A donor in a parabolic dot and a tilted magnetic field

The dot has frequency 0.25 along an axis at sin²θ = 0.5 to z, and 2 across it, and B = 2 lies along z. In effective atomic units and without spin, H = ½(p + A)² + (65/64)x² + 2y² + (65/64)z² − (63/32)xz − 1/r, with A = (−y, x, 0). Enclose E, the lowest level with even parity under inversion, in the 3D continuum.

Bounds, including intermediate ones, are rounded outwards (lower ones down, upper ones up), and each ε up to which W ≥ 0 is proved is rounded down. Gaps and percentages come from the printed numbers.

Expanded, H = H₀ − 1/r with H₀ = ½p² + (97/64)x² + 2.5y² + (65/64)z² − (63/32)xz + L_z. Its normal modes have Ω⁶ − 12.0625Ω⁴ + 24.625Ω² − 1 = 0, or Ω = 0.2036, 1.596 and 3.078. So its spectrum in the sector starts at E₀ ≈ 2.439.

By the diamagnetic inequality, 0.255(p + A)² − 1/r ≥ −0.5/0.51. The rest of H is at least 1.600, so E ≥ 0.619. Giving 0.05p² to the attraction puts its level n = 1 at −0.5/0.1. Then H₀ − 0.05p² has Ω⁶ − 11.05625Ω⁴ + 19.78Ω² − 0.06891 = 0, or Ω = 0.05908, 1.497 and 2.969, so it's at least 2.262. Together, E ≥ −2.738. From above, the trial function e^(−λr) with nℓ, m = 1s, 0 has ⟨H⟩ = 0.5λ² − λ + 5.03125/λ², and λ = 2.1 gives E ≤ 1.246.

To prove E ≥ ε, show that H − ε has no negative eigenvalue. For a share t of the kinetic energy, write H − ε = [t(p² + λ²)/2 − 1/r] + W. The bracket is diagonal in the Sturmians, which are Coulomb functions with the common exponent λ and ⟨1/r⟩ = 1. Its entries are tλn − 1, with n = radial nodes + ℓ + 1, so only the first few are negative. If W ≥ 0, then W ≥ WP(PWP)⁻¹PW for any projector P (Aronszajn), and with P on a few Sturmians that leaves a finite matrix. For one function φ, with w = ⟨s, Wφ⟩ on each Sturmian s, the determinant changes sign, so that one negative eigenvalue is lifted, if ⟨φ, Wφ⟩ + Σw²/(tλn − 1) < 0. Sturmians left out of a table have w = 0.

Take t = 0.093, λ = 7 and ε = 0. Then H₀ − 0.0465p² has Ω⁶ − 11.1267Ω⁴ + 20.1003Ω² − 0.121336 = 0, or Ω = 0.077826, 1.5037 and 2.9765, so it's at least 2.2790. That is at least ε + tλ²/2 = 2.2785, so W ≥ 0. For the single Sturmian φ with nℓ, m = 1s, 0, which L_z annihilates,
  Wφ = [6.349/r − 24.5 + (97/64)x² + 2.5y² + (65/64)z² − (63/32)xz]φ.
The table has each operator's element between s and φ at λ = 1. By scaling, w is their sum with the weights −24.5/7 = −3.5, 1.515625/7³ ≈ 0.0044187, 2.5/7³ ≈ 0.0072886, 1.015625/7³ ≈ 0.0029610 and −1.96875/7³ ≈ −0.0057398, plus 6.349 for s = φ.
s (nℓ, m) | overlap | x² | y² | z² | xz | w | tλn − 1 | w²/(tλn − 1)
1s, 0 | 1 | 1 | 1 | 1 | 0 | 2.864 | −0.349 | −23.50
2s, 0 | −√2/2 | −3√2/2 | −3√2/2 | −3√2/2 | 0 | 2.444 | 0.302 | 19.78
3s, 0 | 0 | √3 | √3 | √3 | 0 | 0.02541 | 0.953 | 6.8e-4
3d, 2 | 0 | 3/2 | −3/2 | 0 | 0 | −0.004305 | 0.953 | 1.9e-5
3d, 1 | 0 | 0 | 0 | 0 | −3/2 | 0.008610 | 0.953 | 7.8e-5
3d, 0 | 0 | −√6/2 | −√6/2 | √6 | 0 | −0.007086 | 0.953 | 5.3e-5
3d, −1 | 0 | 0 | 0 | 0 | 3/2 | −0.008610 | 0.953 | 7.8e-5
3d, −2 | 0 | 3/2 | −3/2 | 0 | 0 | −0.004305 | 0.953 | 1.9e-5
4s, 0 | 0 | −1/2 | −1/2 | −1/2 | 0 | −0.007334 | 1.604 | 3.4e-5
4d, 2 | 0 | −√6/4 | √6/4 | 0 | 0 | 0.001757 | 1.604 | 1.9e-6
4d, 1 | 0 | 0 | 0 | 0 | √6/4 | −0.003515 | 1.604 | 7.7e-6
4d, 0 | 0 | 1/2 | 1/2 | −1 | 0 | 0.002893 | 1.604 | 5.2e-6
4d, −1 | 0 | 0 | 0 | 0 | −√6/4 | 0.003515 | 1.604 | 7.7e-6
4d, −2 | 0 | −√6/4 | √6/4 | 0 | 0 | 0.001757 | 1.604 | 1.9e-6
The last column and ⟨φ, Wφ⟩ = 2.864 add up to −0.86 < 0. That lifts the bracket's only negative entry, so E ≥ 0.

A mixture φ = Σ c·s does better, at t = 0.09, λ = 6 and ε = 0.61. Then H₀ − 0.045p² has Ω⁶ − 11.156875Ω⁴ + 20.2388Ω² − 0.144363 = 0, or Ω = 0.084624, 1.5068 and 2.9798, so it's at least 2.2856. That covers ε + tλ²/2 = 2.23. With ⟨X⟩ for ⟨s, Xφ⟩ at λ = 6,
  w = ⟨s, Wφ⟩ = 5.46·n·c − 18.61⟨1⟩ + 1.515625⟨x²⟩ + 2.5⟨y²⟩ + 1.015625⟨z²⟩ − 1.96875⟨xz⟩, as L_z annihilates φ.
s (nℓ, m) | c | ⟨1⟩ | ⟨x²⟩ | ⟨y²⟩ | ⟨z²⟩ | ⟨xz⟩ | w | tλn − 1 | w²/(tλn − 1)
1s, 0 | 5 | 1.06904 | 0.0427900 | 0.0427900 | 0.0427900 | 0 | 7.6205 | −0.46 | −126.24
2s, 0 | −2 | −1.255922 | −0.1139195 | −0.1139195 | −0.1139195 | 0 | 0.95955 | 0.08 | 11.509
3s, 0 | 0 | 0.40825 | 0.13082 | 0.13082 | 0.13082 | 0 | −6.9393 | 0.62 | 77.668
3d, 2 | 0 | 0 | 0.083827 | −0.083827 | 0 | 0 | −0.082517 | 0.62 | 0.0110
3d, 1 | 0 | 0 | 0 | 0 | 0 | −0.083827 | 0.16503 | 0.62 | 0.0439
3d, 0 | 0 | 0 | −0.068444 | −0.068444 | 0.13689 | 0 | −0.13582 | 0.62 | 0.0298
3d, −1 | 0 | 0 | 0 | 0 | 0 | 0.083827 | −0.16503 | 0.62 | 0.0439
3d, −2 | 0 | 0 | 0.083827 | −0.083827 | 0 | 0 | −0.082517 | 0.62 | 0.0110
4s, 0 | 0 | 0 | −0.070500 | −0.070500 | −0.070500 | 0 | −0.35470 | 1.16 | 0.108
4d, 2 | 0 | 0 | −0.062288 | 0.062288 | 0 | 0 | 0.061315 | 1.16 | 0.00324
4d, 1 | 0 | 0 | 0 | 0 | 0 | 0.062288 | −0.12263 | 1.16 | 0.0130
4d, 0 | 0 | 0 | 0.050858 | 0.050858 | −0.10172 | 0 | 0.10092 | 1.16 | 0.00878
4d, −1 | 0 | 0 | 0 | 0 | 0 | −0.062288 | 0.12263 | 1.16 | 0.0130
4d, −2 | 0 | 0 | −0.062288 | 0.062288 | 0 | 0 | 0.061315 | 1.16 | 0.00324
5s, 0 | 0 | 0 | 0.014640 | 0.014640 | 0.014640 | 0 | 0.073658 | 1.7 | 0.00319
5d, 2 | 0 | 0 | 0.015002 | −0.015002 | 0 | 0 | −0.014768 | 1.7 | 1.28e-4
5d, 1 | 0 | 0 | 0 | 0 | 0 | −0.015002 | 0.029535 | 1.7 | 5.13e-4
5d, 0 | 0 | 0 | −0.012249 | −0.012249 | 0.024498 | 0 | −0.024307 | 1.7 | 3.48e-4
5d, −1 | 0 | 0 | 0 | 0 | 0 | 0.015002 | −0.029535 | 1.7 | 5.13e-4
5d, −2 | 0 | 0 | 0.015002 | −0.015002 | 0 | 0 | −0.014768 | 1.7 | 1.28e-4
Here Σ cw = 36.18 and the last column sums to −36.77. Their total is negative, so E ≥ 0.61.

Now P takes all Sturmians with n ≤ N. The upper bound is Rayleigh–Ritz's in the same shells, with its own λ, and both are checked in interval arithmetic.
N | functions | λ | t | lower | upper | gap/binding | seconds, given λ
1 | 1 | 6.5 | 0.101 | 0.12 | 1.25 | 0.76 | 0.02
2 | 2 | 5.5 | 0.102 | 0.69 | 1.08 | 0.26 | 0.02
3 | 8 | 5.5 | 0.094 | 0.84 | 0.977 | 0.092 | 0.02
5 | 29 | 5.5 | 0.089 | 0.931 | 0.9517 | 0.014 | 0.02
7 | 72 | 5.5 | 0.0887 | 0.9462 | 0.94878 | 0.0017 | 0.1
10 | 190 | 5.5 | 0.088 | 0.94795 | 0.948136 | 1.2e-4 | 0.1
14 | 504 | 5.5 | 0.0886 | 0.9480552 | 0.9480632 | 5.4e-6 | 3
With E₀ ≈ 2.43871738, the binding energy obeys 1.4906541 ≤ E₀ − E ≤ 1.4906622, and relative gaps use its lower end. The earlier lower bounds fall short of the best upper one by 22% (diamagnetic inequality), 247% (shared kinetic energy), 64% (one-function projection) and 23% (mixture).

Keeping only the lowest angular momenta, at N = 10 and the same λ, with t searched afresh:
max ℓ | its weight in ψ at N = 14 (uncertified) | lower | upper
0 | 0.96255 | 0.901 | 1.039
2 | 0.03449 | 0.9428 | 0.9576
4 | 0.00260 | 0.94725 | 0.9496
6 | 3.1e-4 | 0.94788 | 0.94835

At N = 10 and λ = 5.5, a small t leaves more Sturmians with tλn < 1, and a large t makes W ≥ 0 fail sooner:
t | 1/(tλ) | W ≥ 0 is proved up to ε = | lower
0.009 | 20.2 | 2.288 | none found
0.02 | 9.09 | 2.105 | 0.9381
0.05 | 3.64 | 1.603 | 0.94741
0.088 | 2.07 | 0.958 | 0.94795
0.096 | 1.89 | 0.820 | 0.820

The best Ritz function's moments (uncertified), with the first trial's in brackets, are ⟨1/r⟩ ≈ 1.81 (2.10), ⟨x²⟩ ≈ 0.259 (0.227), ⟨y²⟩ ≈ 0.172 (0.227), ⟨z²⟩ ≈ 0.287 (0.227), ⟨xz⟩ ≈ 0.0881 (0) and ⟨L_z⟩ ≈ −0.0297 (0).

Other levels, bounded the same way:
sector | level | lower | upper | level − E ≥ | ≤
odd ℓ | 1 | 1.964 | 1.982 | 1.015 | 1.034

Varying B:
B | E₀ | binding at least | at most
0.7 | 2.167 | 1.4058 | 1.4060
1.4 | 2.286 | 1.4441 | 1.4442
2 | 2.439 | 1.4906 | 1.4907
2.8 | 2.695 | 1.5635 | 1.5637